OH⁸⁺ at a bond length of 5, lowest δ state: bounding the mean inverse distance from the nucleus of charge 1 from both sides by a moment bootstrap

An electron moves around two fixed nuclei on the z axis: A, of charge 8, at z = −2.5, and B, of charge 1, at z = 2.5. Its distances are a from A and b from B. E is the lowest level with angular momentum 2 about the z axis. In atomic units, without the constant Coulomb energy between A and B,
  H = −∇²/2 + V, with V = −8/a − 1/b.
Take it as known from a trial state that E ≤ −3.75138. The trial state's other means are not bounds, however. The task is to bound the mean inverse distance from the nucleus of charge 1 in the exact state, without a basis set.

Use the prolate spheroidal coordinates λ = (a + b)/5 and μ = (a − b)/5, and let p = λ² − μ², so that λ ≥ 1, −1 ≤ μ ≤ 1 and V = 14μ/(5p) − 18λ/(5p). The lowest state is unique and has no nodes beyond those that its symmetry forces, so it is χ times a function of λ and μ, where χ = (x + iy)². As ∇²χ = 0, ∇²(χf) = χΔf, where Δf = ∇²f + 2∇χ·∇f/χ. Then
  |∇λ|² = 4(λ² − 1)/(25p), |∇μ|² = 4(1 − μ²)/(25p), ∇λ·∇μ = 0, Δλ = 24λ/(25p), Δμ = −24μ/(25p).
The quantity to bound is the mean of O = 2λ/(5p) + 2μ/(5p). In the trial state, which comes from a large variational calculation, this mean is about 0.1961 (computed).

Let ψ be the lowest state, ⟨X⟩ the mean of X with weight |ψ|², and g = ∇ ln(ψ/χ). For any function f, ⟨f(H − E)⟩ = 0, which after integrating by parts reads
  ⟨f|g|²/2 + f(V − E) − Δf/4⟩ = 0.
For any vector field Y, integrating by parts gives
  ⟨Y·g + div Y/2⟩ = 0,
where div includes the weight |χ|², so that div(h∇v) = ∇h·∇v + hΔv. Here Y and ∇f must stay bounded near the charges, have no jumps, and grow at most like a power, so that no boundary term is left. The bootstrap keeps a few of these identities, forgets that they come from a wave function, and allows any probability distribution of the configuration and of g that satisfies them. The bound is the most extreme mean of any allowed distribution. An identity that this distribution already satisfies can't improve it alone. One that it violates may not either, if other distributions tie with it. To prove a bound, add the identities with multipliers, so that f and Y become sums. Completing the square in g gives
  ⟨f(V − E) − Δf/4 + div Y/2 − |Y|²/(2f)⟩ ≤ 0, provided that f ≥ 0.
As f ≥ 0, this stays true with E raised to −3.75138. Call the function in these brackets U. Then if O + U ≥ C everywhere, ⟨O⟩ ≥ C, and if O − U ≤ C everywhere, ⟨O⟩ ≤ C. “Proved” means that this was verified rigorously for all configurations by Bernstein subdivision. Proved bounds are rounded outwards. Limits are for ε → 0⁺, and a vanishing probability can still add to a mean that is large there. The distributions are rounded, so they meet even the kept identities only to within about 3% of their terms.

Each round scans a list of 27 simple identities (26 for the upper bound) for single additions, taking each f with its matching Y. It also looks for groups, by adding all the identities up to some degree and, if they gain, dropping the least useful in turn. It sets aside additions that gain too little, are numerically doubtful, or would bring more than 6 new identities or 14 in all. Of the rest it keeps the one with the largest estimate of ln(old gap/new gap)/(n + 1), even if another has a better bound. Here n is the number of identities added, and the gap is to the trial state's mean of O. Any other additions shown are picked afterwards, and only if their bounds are worse and don't nearly tie. The tests on the distributions also come afterwards, and play no part in the choice.

First the lower bound. Start with (1) and (2):
  (1) f = 1: ⟨|g|²⟩/2 + 14⟨μ/p⟩/5 − 18⟨λ/p⟩/5 − E = 0.
  (2) Y = ∇λ: ⟨∇λ·g⟩ + 12⟨λ/p⟩/25 = 0.
These alone give nothing beyond the range of O itself (computed).

Round 1. Some of the candidate identities:
  (3) Y = λ∇μ: ⟨λ∇μ·g⟩ − 12⟨λμ/p⟩/25 = 0.
  (4) Y = ∇μ: ⟨∇μ·g⟩ − 12⟨μ/p⟩/25 = 0.
  (5) Y = μ∇μ: ⟨μ∇μ·g⟩ + 2⟨1/p⟩/25 − 14⟨μ²/p⟩/25 = 0.
Adding identities to those kept so far would give (computed):
  (3): no gain (meaning under about 1% of what is left to gain)
  (4): ⟨O⟩ ≥ 0.1958
  (5): ⟨O⟩ ≥ 0.0771
Keep (4). With f = 0.99999 and Y = 6.6666∇λ + 6.6666∇μ, ⟨O⟩ ≥ 0.19582 is proved.
The allowed distribution with the smallest ⟨O⟩ is about this one (computed), which no wave function has:
  probability 0.61 at λ = 1.5, μ = −1 (on the axis, 1.3 from A), with g = −6.67∇λ − 6.67∇μ
  probability 0.39 at λ = 1, μ = −0.5 (between A and B, 1.3 from A), with g = −6.67∇λ − 6.67∇μ
  probability 0.22ε at λ = 1, μ = ε − 1 (at A), with g = −6.67∇λ − 6.67∇μ

Round 2. Some of the candidate identities, tested on this distribution with E = −3.75138:
  (6) f = μ: ⟨μ|g|²⟩/2 + 6⟨μ/p⟩/25 − 18⟨λμ/p⟩/5 + 14⟨μ²/p⟩/5 − E⟨μ⟩ = 0.
    Here the left side is −2.87 − 0.21 + 3.97 + 2.04 − 3.02 ≈ −0.09.
  (7) Y = μ∇λ: ⟨μ∇λ·g⟩ + 12⟨λμ/p⟩/25 = 0.
    Here the left side is 0.651 − 0.529 ≈ 0.122.
  (5) as above.
    Here the left side is 0.208 + 0.089 − 0.408 ≈ −0.111.
  (8) f = λ: ⟨λ|g|²⟩/2 − 6⟨λ/p⟩/25 − 18⟨λ²/p⟩/5 + 14⟨λμ/p⟩/5 − E⟨λ⟩ = 0.
    Here the left side is 4.64 − 0.33 − 6.22 − 3.09 + 4.90 ≈ −0.10.
  (9) Y = λ∇λ: ⟨λ∇λ·g⟩ + 14⟨λ²/p⟩/25 − 2⟨1/p⟩/25 = 0.
    Here the left side is −0.976 + 0.968 − 0.089 ≈ −0.097.
  (3) as above.
    Here the left side is −0.416 + 0.529 ≈ 0.113.
  (10) Y = μ²∇λ: ⟨μ²∇λ·g⟩ + 12⟨λμ²/p⟩/25 = 0.
    Here the left side is −0.651 + 0.467 ≈ −0.184.
Adding identities to those kept so far would give (computed):
  (3), (5), (6), (7), (8) and (9): ⟨O⟩ ≥ 0.196029
  (10): no gain
  (7): no gain
  (5): no gain
Keep (3), (5), (6), (7), (8) and (9). Leaving one of them out would give, for example (computed):
  (3), (5), (6), (7) and (8) alone: ⟨O⟩ ≥ 0.195840
  (5), (6), (7), (8) and (9) alone: no gain
With f = 0.995467 + 0.09693λ − 0.10534μ and Y = (6.65523 + 0.6637λ − 0.7237μ)∇λ + (6.543 + 0.66λ − 0.72μ)∇μ, ⟨O⟩ ≥ 0.196028 is proved.
The allowed distribution with the smallest ⟨O⟩ is about this one (computed), which no wave function has:
  probability 0.567 at λ = 1.242, μ = −0.73 (1.3 from A), with g = −6.71∇λ − 6.61∇μ
  probability 0.25 at λ = 1.27, μ = −0.7 (1.4 from A), with g = −6.71∇λ − 6.61∇μ
  probability 0.16 at λ = 1.49, μ = −1 (on the axis, 1.2 from A), with g = −6.72∇λ − 6.62∇μ
  probability 0.02 at λ = 1, μ = −0.94 (between A and B, 0.15 from A), with g = −6.71∇λ − 6.61∇μ
  probability 0.003 at λ = 2.5, μ = 0.8 (4.3 from B), with g = −6.71∇λ − 6.6∇μ
  probability 0.0054ε at λ = 1/ε + 1, μ = 0 (far away, in the midplane), with g = −6.85∇λ − 6.81∇μ

Round 3. Some of the candidate identities, tested on this distribution with E = −3.75138:
  (10) as above.
    Here the left side is −0.420 + 0.412 ≈ −0.008.
  (11) Y = μ²∇μ: ⟨μ²∇μ·g⟩ + 4⟨μ/p⟩/25 − 16⟨μ³/p⟩/25 = 0.
    Here the left side is −0.225 − 0.137 + 0.364 ≈ 0.002.
Adding identities to those kept so far would give (computed):
  (10): ⟨O⟩ ≥ 0.196045
  (11): ⟨O⟩ ≥ 0.196041
Keep (10). With f = 1.000932 + 0.103391λ − 0.10275μ and Y = (6.69346 + 0.708λ − 0.7102μ − 0.004μ²)∇λ + (6.583 + 0.7λ − 0.704μ)∇μ, ⟨O⟩ ≥ 0.196044 is proved.
One more round was tried, but did not end in a better proved bound.

Now the upper bound. Start with (1) and (2).
With f = 0.14 and Y = 1.91∇λ, ⟨O⟩ ≤ 1.56 is proved.
The allowed distribution with the largest ⟨O⟩ is about this one (computed), which no wave function has:
  probability 1 at λ = 1.5, μ = 1 (on the axis, 1.3 from B), with g = −13.6∇λ
  probability 4.7ε at λ = 1, μ = ε − 1 (at A), with g = −13.6∇λ
  probability 1.7ε at λ = 1 + ε, μ = 1 (at B), with g = −13.6∇λ

Round 1. Some of the candidate identities, tested on this distribution with E = −3.75138:
  (6) as above.
    Here the left side is 14.8 − 0.2 + 1.1 + 11.2 + 3.8 ≈ 30.7.
  (7) as above.
    Here the left side is −2.18 − 0.14 ≈ −2.32.
  (12) f = μ²: ⟨μ²|g|²⟩/2 − 2⟨1/p⟩/25 + 14⟨μ²/p⟩/25 − 18⟨λμ²/p⟩/5 + 14⟨μ³/p⟩/5 − E⟨μ²⟩ = 0.
    Here the left side is 14.8 − 0.3 + 2.2 − 15.8 − 2.0 + 3.8 ≈ 2.7.
  (10) as above.
    Here the left side is −2.18 + 2.11 ≈ −0.07.
  (5) as above.
    Here the left side is 0 + 0.32 − 2.24 ≈ −1.92.
  (4) as above.
    Here the left side is 0 + 0.336 ≈ 0.336.
  (3) as above.
    Here the left side is 0 + 0.144 ≈ 0.144.
Adding identities to those kept so far would give (computed):
  (6) and (7): ⟨O⟩ ≤ 0.42
  (10) and (12): ⟨O⟩ ≤ 1.23
  (5): ⟨O⟩ ≤ 0.23
  (4): ⟨O⟩ ≤ 1.41
  (3): no gain
Keep (5). With f = 0.144 and Y = 1.04∇λ − 1.06μ∇μ, ⟨O⟩ ≤ 0.234 is proved.
The allowed distribution with the largest ⟨O⟩ is about this one (computed), which no wave function has:
  probability 0.952 at λ = 1.23, μ = −0.8 (1.1 from A), with g = −7.22∇λ − 5.89∇μ
  probability 0.048 at λ = 1.23, μ = 0.8 (1.1 from B), with g = −7.22∇λ + 5.89∇μ

Round 2. Some of the candidate identities, tested on this distribution with E = −3.75138:
  (4) as above.
    Here the left side is −0.351 + 0.398 ≈ 0.047.
  (12) as above.
    Here the left side is 2.30 − 0.09 + 0.41 − 3.25 − 1.48 + 2.40 ≈ 0.29.
  (6) as above.
    Here the left side is −2.60 − 0.20 + 3.67 + 2.05 − 2.71 ≈ 0.21.
  (7) as above.
    Here the left side is 0.491 − 0.489 ≈ 0.002.
  (13) f = λ²: ⟨λ²|g|²⟩/2 + 2⟨1/p⟩/25 − 14⟨λ²/p⟩/25 − 18⟨λ³/p⟩/5 + 14⟨λ²μ/p⟩/5 − E⟨λ²⟩ = 0.
    Here the left side is 5.44 + 0.09 − 0.97 − 7.67 − 3.51 + 5.68 ≈ −0.94.
  (14) Y = λ²∇λ: ⟨λ²∇λ·g⟩ + 16⟨λ³/p⟩/25 − 4⟨λ/p⟩/25 = 0.
    Here the left side is −1.03 + 1.36 − 0.23 ≈ 0.10.
  (10) as above.
    Here the left side is −0.434 + 0.433 ≈ −0.001.
  (8) as above.
    Here the left side is 4.42 − 0.34 − 6.24 − 2.85 + 4.61 ≈ −0.40.
  (9) as above.
    Here the left side is −0.835 + 0.971 − 0.092 ≈ 0.044.
Adding identities to those kept so far would give (computed):
  (4): ⟨O⟩ ≤ 0.230
  (6) and (7): ⟨O⟩ ≤ 0.230
  (13) and (14): no gain
  (10) and (12): ⟨O⟩ ≤ 0.211
  (8) and (9): no gain
Keep (10) and (12). Leaving one of them out would give, for example (computed):
  (12) alone: ⟨O⟩ ≤ 0.227
  (10) alone: no gain
With f = 0.1116 + 0.1μ² and Y = (0.78 + 0.7μ²)∇λ − 1.27μ∇μ, ⟨O⟩ ≤ 0.2111 is proved.
The allowed distribution with the largest ⟨O⟩ is about this one (computed), which no wave function has:
  probability 0.881 at λ = 1.235, μ = −0.74 (1.2 from A), with g = −6.99∇λ − 5.65∇μ
  probability 0.088 at λ = 1.24, μ = −1 (on the axis, 0.60 from A), with g = −6.99∇λ − 6∇μ
  probability 0.031 at λ = 1.238, μ = 0.47 (1.9 from B), with g = −6.99∇λ + 4.46∇μ

Round 3. Some of the candidate identities, tested on this distribution with E = −3.75138:
  (3) as above.
    Here the left side is −0.439 + 0.486 ≈ 0.047.
  (4) as above.
    Here the left side is −0.355 + 0.393 ≈ 0.038.
  (8) as above.
    Here the left side is 4.09 − 0.32 − 5.98 − 2.84 + 4.63 ≈ −0.42.
  (9) as above.
    Here the left side is −0.793 + 0.931 − 0.087 ≈ 0.051.
Adding identities to those kept so far would give (computed):
  (3): ⟨O⟩ ≤ 0.2073
  (4): ⟨O⟩ ≤ 0.2060
  (8) and (9): no gain
Keep (4). With f = 0.241 + 0.076μ² and Y = (1.67 + 0.5μ²)∇λ + (1 − μ)∇μ, ⟨O⟩ ≤ 0.2064 is proved.
The allowed distribution with the largest ⟨O⟩ is about this one (computed), which no wave function has:
  probability 0.886 at λ = 1.241, μ = −0.73 (1.3 from A), with g = −6.88∇λ − 6.15∇μ
  probability 0.11 at λ = 1.24, μ = −1 (on the axis, 0.60 from A), with g = −6.85∇λ − 6.31∇μ
  probability 0.004 at λ = 1.24, μ = 1 (on the axis, 0.60 from B), with g = −6.85∇λ

Round 4. Some of the candidate identities, tested on this distribution with E = −3.75138:
  (6) as above.
    Here the left side is −2.62 − 0.20 + 3.75 + 1.91 − 2.82 ≈ 0.02.
  (7) as above.
    Here the left side is 0.498 − 0.500 ≈ −0.002.
  (8) as above.
    Here the left side is 4.31 − 0.33 − 6.05 − 2.92 + 4.66 ≈ −0.33.
  (3) as above.
    Here the left side is −0.502 + 0.500 ≈ −0.002.
  (13) as above.
    Here the left side is 5.34 + 0.09 − 0.94 − 7.51 − 3.62 + 5.78 ≈ −0.86.
  (11) as above.
    Here the left side is −0.215 − 0.134 + 0.345 ≈ −0.004.
Adding identities to those kept so far would give (computed):
  (3): no gain
  (7): no gain
  (3), (6), (7), (8), (11) and (13): ⟨O⟩ ≤ 0.1982
Keep (3), (6), (7), (8), (11) and (13). Leaving one of them out would give, for example (computed):
  (3), (6), (7), (8) and (13) alone: ⟨O⟩ ≤ 0.2017
  (3), (6), (7), (8) and (11) alone: ⟨O⟩ ≤ 0.2036
With f = 8.7782 − 0.24λ − 4.914μ + 0.05λ² − 3.3369μ² and Y = (57.6947 − 33μ − 22.85μ²)∇λ + (54.3 − 1.5λ − 38.707μ − 23μ²)∇μ, ⟨O⟩ ≤ 0.1983 is proved.

Together, 0.196044 ≤ ⟨O⟩ ≤ 0.1983.